Partition function of an Ising ferromagnet on a random graph

Spins σ = ±1 on sites a to m have H = −ΣJσσ′ over 28 bonds.
J = 1: af, aj, al, bf, bl, cl, de, ef, ej, gj, hm, kl
J = 2: ad, am, ck, eg, em, hi, il, im
J = 3: bj, ci, dg, dj, dl, ek, gh, lm
Bound ln Z at kT = 4.

Bounds are rounded outwards (lower ones down, upper ones up), and the gaps between them come from the printed numbers.

As a trial state, keep only the tree ad, af, bj, ci, dg, dj, dl, eg, ek, gh, il, lm. Correlations multiply along it, with t₁ = tanh(1/4) = 0.24492, t₂ = tanh(1/2) = 0.46212 and t₃ = tanh(3/4) = 0.63515, so the other bonds' J⟨σσ⟩ are: aj via d, t₂t₃; al via d, t₂t₃; am via dl, 2t₂t₃²; bf via jda, t₁t₂t₃²; bl via jd, t₃³; ck via ildge, 2t₂²t₃⁴; cl via i, t₂t₃; de via g, t₂t₃; ef via gda, t₁t₂²t₃; ej via gd, t₂t₃²; em via gdl, 2t₂t₃³; gj via d, t₃²; hi via gdl, 2t₂t₃³; hm via gdl, t₃⁴; im via l, 2t₂t₃; kl via egd, t₂t₃³. Gibbs–Bogoliubov adds (6t₂t₃ + t₃² + 3t₂t₃² + t₃³ + t₁t₂²t₃ + t₁t₂t₃² + 5t₂t₃³ + t₃⁴ + 2t₂²t₃⁴)/T to 13 ln 2 + 3 ln cosh(1/2) + ln cosh(1/4) + 8 ln cosh(3/4), so ln Z ≥ 12.439. Retuning the tree's correlations gives 14.232, with eg moving most, to 0.98.

If a random tree contains each bond with probability ρ, then H is the mean of tree models with couplings J/ρ, and convexity bounds ln Z from above. With the three trees
aj, bf, bj, cl, de, dg, dl, ej, ek, em, gh, hi
ad, af, al, bl, ci, dj, eg, gj, hm, il, kl, lm
am, bj, ci, ck, dg, dj, dl, ef, ek, gh, im, lm
equally likely, ln Z ≤ 13 ln 2 + (8/3) ln cosh(3/2) + 4 ln cosh(3/4) + (16/3) ln cosh(9/8) ≤ 15.163. Weighting all spanning trees by Π|J| makes ρ = |J| times the effective resistance: it runs from about 0.20 on de to about 0.71 on bj. The unrounded values give 15.170.

Any n sites can hold Σρ ≤ n − 1, and within that limit the best ρ evens out |J|/ρ. Taking the densest part each time, and then contracting it, gives the bonds among a, c, d, e, g, h, i, j, k, l, m, with Σ|J| = 45 for ten tree bonds; then bj, bl, with Σ|J| = 4 for one tree bond; then af, bf, ef, with Σ|J| = 3 for one tree bond. So ln Z ≤ 13 ln 2 + 10 ln cosh(9/8) + ln cosh(1) + ln cosh(3/4) ≤ 15.024, whatever the signs.

Splitting Z by the relative signs of some spins merges them into one, which feels the sum of their fields. Each line bounds one branch's ln Z with its own best ρ, after any constant ΣJσσ′/T among the merged spins.
d = m: field 4a + 3e + 3g + h + 2i + 3j + 6l; 12 ln 2 + ln cosh(3/2) + ln cosh(5/4) + 7 ln cosh(17/14) + ln cosh(1) + ln cosh(3/4) ≤ 14.741
d = −m: field −e + 3g − h − 2i + 3j; 12 ln 2 + 9 ln cosh(35/36) + 2 ln cosh(5/8) ≤ 12.401
d = m = h: field 4a + 3e + 6g + 4i + 3j + 6l; 1/4 + 11 ln 2 + 3 ln cosh(3/2) + 3 ln cosh(4/3) + 2 ln cosh(5/4) + ln cosh(1) + ln cosh(3/4) ≤ 14.527
d = m = −h: field 4a + 3e + 3j + 6l; −1/4 + 11 ln 2 + ln cosh(3/2) + ln cosh(5/4) + 6 ln cosh(1) + 2 ln cosh(3/4) ≤ 11.986
d = −m = h: field −e + 6g + 3j; −1/4 + 11 ln 2 + ln cosh(3/2) + 2 ln cosh(1) + 5 ln cosh(4/5) + 2 ln cosh(5/8) ≤ 10.919
d = −m = −h: field −e − 4i + 3j; 1/4 + 11 ln 2 + ln cosh(1) + 6 ln cosh(7/8) + ln cosh(3/4) + 2 ln cosh(5/8) ≤ 10.987
The table sums Z over these branches and those of further splits, giving each its own retuned tree for the lower bound. The spins are picked greedily for the upper bound, in an untimed search. Gaps are relative to ln Z − 13 ln 2, which by enumeration is 5.337.
spins merged | ln Z ≥ | ln Z ≤ | gap | time
dm | 14.267 | 14.833 | 11% | 0.2 s
dmh | 14.283 | 14.654 | 7.0% | 0.3 s
dmhj | 14.296 | 14.580 | 5.3% | 0.4 s
dmhjl | 14.300 | 14.524 | 4.2% | 0.7 s
dmhjlk | 14.322 | 14.470 | 2.8% | 1 s
dmhjlkc | 14.331 | 14.414 | 1.6% | 2 s
dmhjlkcf | 14.347 | 14.367 | 0.37% | 2 s

Of eleven rings of 3 bonds, none is frustrated; of 25 rings of 4 bonds, none is frustrated. Enumeration gives the levels −52 (×2), −46 (×2), −42 (×2), −40 (×8), … and ln Z = 14.348. Bethe's choice ρ = 1 gives 12.409, which the bounds already show to be too low. At other temperatures, without branching, ln Z is bounded as follows.
T | tree ≥ | exact | reweighted ≤
16 | 9.19 | 9.26 | 9.45
8 | 9.84 | 10.12 | 10.71
2 | 26.75 | 26.76 | 26.88
1 | 52.69 | 52.70 | 52.70